Matching powers in a factorization for a sech-type well on the line

(a) A particle on the line has H = −d²/dx² + V with V = −6 sech²x + (37/4) sech⁴x − (11/2) sech⁶x + (5/4) sech⁸x − (1/4) sech¹⁰x (ħ²/2m = 1). E₀ is its lowest energy. Choose the factorization so as to cancel as much of V as possible. Does it give E₀ exactly?
(b) As in (a), with V = −6 sech²x + (21/2) sech⁴x − (11/2) sech⁶x + (5/4) sech⁸x − (1/4) sech¹⁰x.

Bounds are rounded outwards (lower ones down, upper ones up). Gaps and percentages come from the rounded numbers as printed.

(a) The ground state has no node, so work among even states. Put y = sech²x ∈ (0, 1], so that y′ = −2y tanh x, tanh²x = 1 − y and V = −6y + 37y²/4 − 11y³/2 + 5y⁴/4 − y⁵/4.

For real W(x), integrating ‖ψ′ + Wψ‖² by parts gives H = A†A + U, with A = d/dx + W and U = V + W′ − W². As A†A ≥ 0, E₀ ≥ inf U, and a number lies under U if the difference can be written with no negative term. Take W = (k + by + ay²) tanh x, and cancel the coefficients in U of
  y⁵: a² − 1/4 = 0, take a = 1/2
  y⁴: −a² + 2ab + 5/4 = b + 1 = 0, so b = −1
  y³: −2ab + 2ak + b² + 5a − 11/2 = k − 1 = 0, so k = 1

With W = (1 − y + y²/2) tanh x,
  W′ = 3y − 5y² + 5y³/2 and W² = 1 − 3y + 4y² − 3y³ + 5y⁴/4 − y⁵/4
  U = y²/4 − 1
  U + 1 = y²/4 ≥ 0
so E₀ ≥ −1, though not with equality, as U isn't constant.

It pays to cancel less. For W = (15/16 − 17y/16 + y²/2) tanh x,
  W′ = 49y/16 − 83y²/16 + 5y³/2 and W² = 225/256 − 735y/256 + 1039y²/256 − 801y³/256 + 21y⁴/16 − y⁵/4
  U = −225/256 − 17y/256 + y²/256 + 33y³/256 − y⁴/16
  U + 461/512 = (y − 1/2)²[y(17/256 − y/16) + 11/128] + 3y/1024 ≥ 0
so E₀ ≥ −461/512 > −0.9004.

Upper bound. The mean energy of any trial state is at least E₀. Take ψ = φ = (sech x)^(3/4), so that ψ′/φ = −(3/4) tanh x. Averaging over the normalized φ², ⟨yⁿ⁺¹⟩/⟨yⁿ⟩ = (4n + 3)/(4n + 5), so ⟨y⟩ = 3/5, ⟨y²⟩ = 7/15, ⟨y³⟩ = 77/195, ⟨y⁴⟩ = 77/221 and ⟨y⁵⟩ = 209/663. Then
  kinetic = ⟨9/16 − 9y/16⟩ = 9/16 − 27/80 = 9/40
  potential = ⟨−6y + 37y²/4 − 11y³/2 + 5y⁴/4 − y⁵/4⟩ = −18/5 + 259/60 − 847/390 + 385/884 − 209/2652 = −971/884
and E₀ ≤ 9/40 − 971/884 = −7721/8840 < −0.8734.

So −0.9004 ≤ E₀ ≤ −0.8734, a gap of 6.3% of the zero-point energy (0.428). Numerically (uncertified) E₀ ≈ −0.88848. On the same scale the lower bounds −1.0000 and −0.9004 miss it by 26% and 2.8%, and the upper by 3.5%.

(b) Put y = sech²x ∈ (0, 1], so that y′ = −2y tanh x, tanh²x = 1 − y and V = −6y + 21y²/2 − 11y³/2 + 5y⁴/4 − y⁵/4.

Take W = (k + by + ay²) tanh x, and cancel the coefficients in U of
  y⁵: a² − 1/4 = 0, take a = 1/2
  y⁴: −a² + 2ab + 5/4 = b + 1 = 0, so b = −1
  y³: −2ab + 2ak + b² + 5a − 11/2 = k − 1 = 0, so k = 1

With W = (1 − y + y²/2) tanh x,
  W′ = 3y − 5y² + 5y³/2 and W² = 1 − 3y + 4y² − 3y³ + 5y⁴/4 − y⁵/4
  U = 3y²/2 − 1
  U + 1 = 3y²/2 ≥ 0
so E₀ ≥ −1, though not with equality, as U isn't constant.

It pays to cancel less. For W = (5/8 − 9y/8) tanh x,
  W′ = 23y/8 − 27y²/8 and W² = 25/64 − 115y/64 + 171y²/64 − 81y³/64
  U = −25/64 − 85y/64 + 285y²/64 − 271y³/64 + 5y⁴/4 − y⁵/4
  U + 21/40 = (y − 1/5)²[(1 − y)[(1/4)(y − 9/5)² + 3287/1600] + 37/1000] + (229/12500 − 17y/1000) ≥ 0
so E₀ ≥ −21/40 = −0.525.

Upper bound. Take ψ = φ = (sech x)^(1/2), so that ψ′/φ = −(1/2) tanh x. Averaging over the normalized φ², ⟨yⁿ⁺¹⟩/⟨yⁿ⟩ = (2n + 1)/(2(n + 1)), so ⟨y⟩ = 1/2, ⟨y²⟩ = 3/8, ⟨y³⟩ = 5/16, ⟨y⁴⟩ = 35/128 and ⟨y⁵⟩ = 63/256. Then
  kinetic = ⟨1/4 − y/4⟩ = 1/4 − 1/8 = 1/8
  potential = ⟨−6y + 21y²/2 − 11y³/2 + 5y⁴/4 − y⁵/4⟩ = −3 + 63/16 − 55/32 + 175/512 − 63/1024 = −513/1024
and E₀ ≤ 1/8 − 513/1024 = −385/1024 < −0.375.

So −0.525 ≤ E₀ ≤ −0.375, a gap of 35% of the binding energy. Numerically (uncertified) E₀ ≈ −0.4344. On the same scale the lower bounds −1.000 and −0.525 miss it by 130% and 21%, and the upper by 14%.